Positive operators on two qubits: is (A + B)² ≥ A²?

X, Y, Z are Pauli matrices, and a string is a product of them. Show that A and B are nonnegative, and decide whether (A + B)² ≥ A², as it would be for numbers.
  (a) A = 8 − 4Z₂ − 3Z₁Z₂; B = 4 − X₂ + 2Z₂ + Z₁Z₂
  (b) A = 6 + 3Z₂ + 3Z₁Z₂; B = 6 + 4X₂ + Z₂ + 2Z₁Z₂
  (c) A = 6 − 3Z₂ + 3Z₁Z₂; B = 5 − X₂ + 2Z₂ − Z₁Z₂
  (d) A = 2 − Z₂ − Z₁Z₂; B = 4 + X₂ + 2Z₂ + Z₁Z₂

Bounds are rounded outwards (lower ones down, upper ones up).

(a) A sum Σ aP of mutually anticommuting strings squares to Σ a², so it is at least −√(Σ a²). Splitting the terms into such groups,
  −4Z₂ − 3Z₁Z₂ ≥ −7 (term by term)
and A ≥ 1. Likewise
  −X₂ + 2Z₂ ≥ −√(1 + 4) = −√5
  Z₁Z₂ ≥ −1
and B ≥ 3 − √5 ≥ 0.76. If A and B commuted, that would settle it. But AB − BA = 8iY₂ + 6iZ₁Y₂.

Anticommuting pairs drop out of the symmetric product: AB + BA = 42 − 20Z₁ − 8Z₁Z₂ − 16X₂, and B² = 22 − 8X₂ + 4Z₁ + 16Z₂ + 8Z₁Z₂. The question is whether M = (A + B)² − A² = AB + BA + B² = 64 + 8H is nonnegative, where H = −2Z₁ − 3X₂ + 2Z₂.

Grouping again,
  −3X₂ + 2Z₂ ≥ −√(9 + 4) = −√13
  −2Z₁ ≥ −2
So M ≥ 48 − 8√13 ≥ 19.155, and here the inequality holds. M's least eigenvalue (uncertified) is about 19.156.

(b) Grouping the terms,
  3Z₂ + 3Z₁Z₂ ≥ −6 (term by term)
and A ≥ 0. Likewise
  4X₂ + 2Z₁Z₂ ≥ −√(16 + 4) = −2√5
  Z₂ ≥ −1
and B ≥ 5 − 2√5 ≥ 0.52. But AB − BA = 24iY₂ + 24iZ₁Y₂.

Now AB + BA = 90 + 18Z₁ + 48Z₂ + 60Z₁Z₂ + 48X₂, and B² = 57 + 48X₂ + 4Z₁ + 12Z₂ + 24Z₁Z₂. The question is whether M = AB + BA + B² = 147 + 2H is nonnegative, where H = 11Z₁ + 30Z₂ + 42Z₁Z₂ + 48X₂.

Take the state (unnormalized, with Z = 1 on ↑):
  |↑↑⟩ − 3|↑↓⟩ on sites 1 and 2, with ⟨Z₁⟩ = 1, ⟨X₂⟩ = −3/5, ⟨Z₂⟩ = ⟨Z₁Z₂⟩ = −4/5
This gives ⟨H⟩ = 11 + 30·(−4/5) + 42·(−4/5) + 48·(−3/5) = −377/5 = −75.4. Then ⟨M⟩ = 147 + 2·(−75.4) = −3.8, so the inequality is false. M's least eigenvalue is about −4.066.

(c) Grouping the terms,
  −3Z₂ + 3Z₁Z₂ ≥ −6 (term by term)
and A ≥ 0. Likewise
  −X₂ + 2Z₂ ≥ −√(1 + 4) = −√5
  −Z₁Z₂ ≥ −1
and B ≥ 4 − √5 ≥ 1.76. But AB − BA = 6iY₂ − 6iZ₁Y₂.

Now AB + BA = 42 + 18Z₁ − 6Z₂ + 18Z₁Z₂ − 12X₂, and B² = 31 − 10X₂ − 4Z₁ + 20Z₂ − 10Z₁Z₂. The question is whether M = AB + BA + B² = 73 + 2H is nonnegative, where H = 7Z₁ + 7Z₂ + 4Z₁Z₂ − 11X₂.

Grouping again,
  −11X₂ + 7Z₂ ≥ −√(121 + 49) = −√170
  7Z₁ + 4Z₁Z₂ ≥ −11 (term by term)
So M ≥ 51 − 2√170 ≥ 24.923, and here the inequality holds. M's least eigenvalue is about 36.196.

(d) Grouping the terms,
  −Z₂ − Z₁Z₂ ≥ −2 (term by term)
and A ≥ 0. Likewise
  X₂ + 2Z₂ ≥ −√(1 + 4) = −√5
  Z₁Z₂ ≥ −1
and B ≥ 3 − √5 ≥ 0.76. But AB − BA = −2iY₂ − 2iZ₁Y₂.

Now AB + BA = 10 − 6Z₁ − 4Z₁Z₂ + 4X₂, and B² = 22 + 8X₂ + 4Z₁ + 16Z₂ + 8Z₁Z₂. The question is whether M = AB + BA + B² = 32 + 2H is nonnegative, where H = −Z₁ + 2Z₁Z₂ + 6X₂ + 8Z₂.

Grouping again,
  6X₂ + 8Z₂ ≥ −√(36 + 64) = −10
  −Z₁ + 2Z₁Z₂ ≥ −3 (term by term)
So M ≥ 6, and here the inequality holds. M's least eigenvalue is about 6.676.